The scattering length of the potential (1 + r)²e^(−r) in the s wave, bounded by its Born series

In the continuum in three dimensions, H = −∇² + g v(r) (ħ = 1, mass ½), with v(r) = (1 + r)²e^(−r). At zero energy and ℓ = 0 the radial function R approaches 1 − a/r. How tightly do N Born terms confine a at g = 0.2 and g = −0.073, and what changes with v multiplied by e^(−r)?

Bounds are rounded outwards (lower ones down, upper ones up), as is the limit on the eigenvalues x, but coefficients in formulas go to the nearest. Percentages, except shares of μ, come from the printed numbers.

Expand r R = Σ(−g)ⁿfₙ from the free solution f₀ = r. Later orders are bounded and solve −fₙ₊₁″ = v fₙ with fₙ₊₁(0) = 0. Then a = m₀g − m₁g² + m₂g³ − …, with mₙ = fₙ₊₁(∞).

v f₀ = (r + 2r² + r³)e^(−r)
f₁ = 38 − (38 + 27r + 8r² + r³)e^(−r)
m₀ = 38
v f₁ = (38 + 76r + 38r²)e^(−r) − (38 + 103r + 100r² + 44r³ + 10r⁴ + r⁵)e^(−2r)
f₂ = 2303/8 − (418 + 228r + 38r²)e^(−r) + (1041/8 + 1317r/8 + 88r² + 99r³/4 + 15r⁴/4 + r⁵/4)e^(−2r)
m₁ = 2303/8 = 287.875
v f₂ = (2303/8 + 2303r/4 + 2303r²/8)e^(−r) − (418 + 1064r + 912r² + 304r³ + 38r⁴)e^(−2r) + (1041/8 + 3399r/8 + 4379r²/8 + 2923r³/8 + 565r⁴/4 + 65r⁵/2 + 17r⁶/4 + r⁷/4)e^(−3r)
f₃ = 10126535/4374 − (25333/8 + 6909r/4 + 2303r²/8)e^(−r) + (4047/4 + 1178r + 1083r²/2 + 114r³ + 19r⁴/2)e^(−2r) − (2804447/17496 + 1760017r/5832 + 161425r²/648 + 226201r³/1944 + 10795r⁴/324 + 53r⁵/9 + 65r⁶/108 + r⁷/36)e^(−3r)
m₂ = 10126535/4374 ≈ 2315.166
m₃ ≈ 18752.23, m₄ ≈ 152043.5, m₅ ≈ 1232963

These are moments of a positive measure μ on the eigenvalues x of the Birman–Schwinger kernel K = √v (−∇²)⁻¹ √v, and a = ∫ g dμ/(1 + gx). Here Tr K = 11, which exceeds each x, so 0 < x < 1/0.09. For g > −0.09, Jensen's inequality for dμ shows that 38g/(1 + 2303g/304) is below a for repulsion and above it for attraction. For x dμ it gives a ≤ 38g − (2303g²/8)/(1 + 8.04226g). For (1 − 0.09x)dμ, whose mean is (m₁ − 0.09m₂)/(m₀ − 0.09m₁) ≈ 6.57584, it gives a ≥ 29.6227g/(1 + 6.57584g) + 8.37727g/(1 + 100g/9). With m₀m₂ − m₁² = 714436277/139968, m₀m₃ − m₁m₂ ≈ 46106 and m₁m₃ − m₂² ≈ 38306, the two-point Gauss rule sharpens the first formula to (38g + 55.3753g²)/(1 + 9.03290g + 7.50476g²). Decimals are shown rounded, while these formulas, the Born sums and the bounds use unrounded ones. The tables use such rules for N moments, fixing nodes at the ends of the range as needed (Radau, Lobatto), and gaps are relative to a as found by direct integration.

At g = 0.2 the series diverges, its radius being below m₀/m₁ ≈ 0.1320:
N | Born sum | lower | upper | gap
1 | 7.600 | 2.35 | 7.60 | 166%
2 | −3.915 | 3.02 | 4.03 | 32%
3 | 14.61 | 3.078 | 3.186 | 3.4%
4 | −15.40 | 3.15923 | 3.176 | 0.53%
5 | 33.26 | 3.15955 | 3.160227 | 0.021%
6 | −45.65 | 3.1601626 | 3.160206 | 0.0014%
Direct integration (uncertified) gives 3.1601642, so the upper bound has 94% of the slack at N = 4.

At g = −0.073 the sector has no bound state, since 0.073 < 0.09:
N | Born sum | lower | upper | gap
1 | −2.774 | −14.69 | −2.77 | 183%
2 | −4.308 | −10.90 | −6.20 | 72%
3 | −5.209 | −7.40 | −6.489 | 14%
4 | −5.741 | −6.604 | −6.51330 | 1.4%
5 | −6.056 | −6.5157 | −6.513758 | 0.030%
6 | −6.243 | −6.513824 | −6.51377145 | 0.00081%
Direct integration (uncertified) gives −6.51377159, so the four-term sum misses by 12% and the Gauss rule by 0.0072%.

With v multiplied by e^(−r):
v f₀ = (r + 2r² + r³)e^(−2r)
f₁ = 7/4 − (7/4 + 19r/8 + 5r²/4 + r³/4)e^(−2r)
m₀ = 7/4 = 1.75
v f₁ = (7/4 + 7r/2 + 7r²/4)e^(−2r) − (7/4 + 47r/8 + 31r²/4 + 41r³/8 + 7r⁴/4 + r⁵/4)e^(−4r)
f₂ = 5373/4096 − (63/32 + 7r/4 + 7r²/16)e^(−2r) + (2691/4096 + 2893r/2048 + 325r²/256 + 153r³/256 + 19r⁴/128 + r⁵/64)e^(−4r)
m₁ = 5373/4096 ≈ 1.311768
m₂ = 9418283/8957952, m₃ ≈ 0.8499226
Now Tr K = 9/8 = 1.125, so 0 < x < 1/0.88. For g > −0.88, 1.38871g/(1 + 0.648954g) + 0.361293g/(1 + 25g/22) ≤ a ≤ 7g/4 − (5373g²/4096)/(1 + 0.801505g). At g = 0.2 that is 0.304711 ≤ a ≤ 0.3047784, around the integrated 0.304769994, a gap of 0.022% instead of 3.4%. The Gauss rule (7g/4 + 0.276632g²)/(1 + 0.907657g + 0.0795695g²) gives a ≥ 0.304769952. Numerically, the largest x is 1/1.235 instead of 1/0.1233, and its share of μ 91% instead of 93%.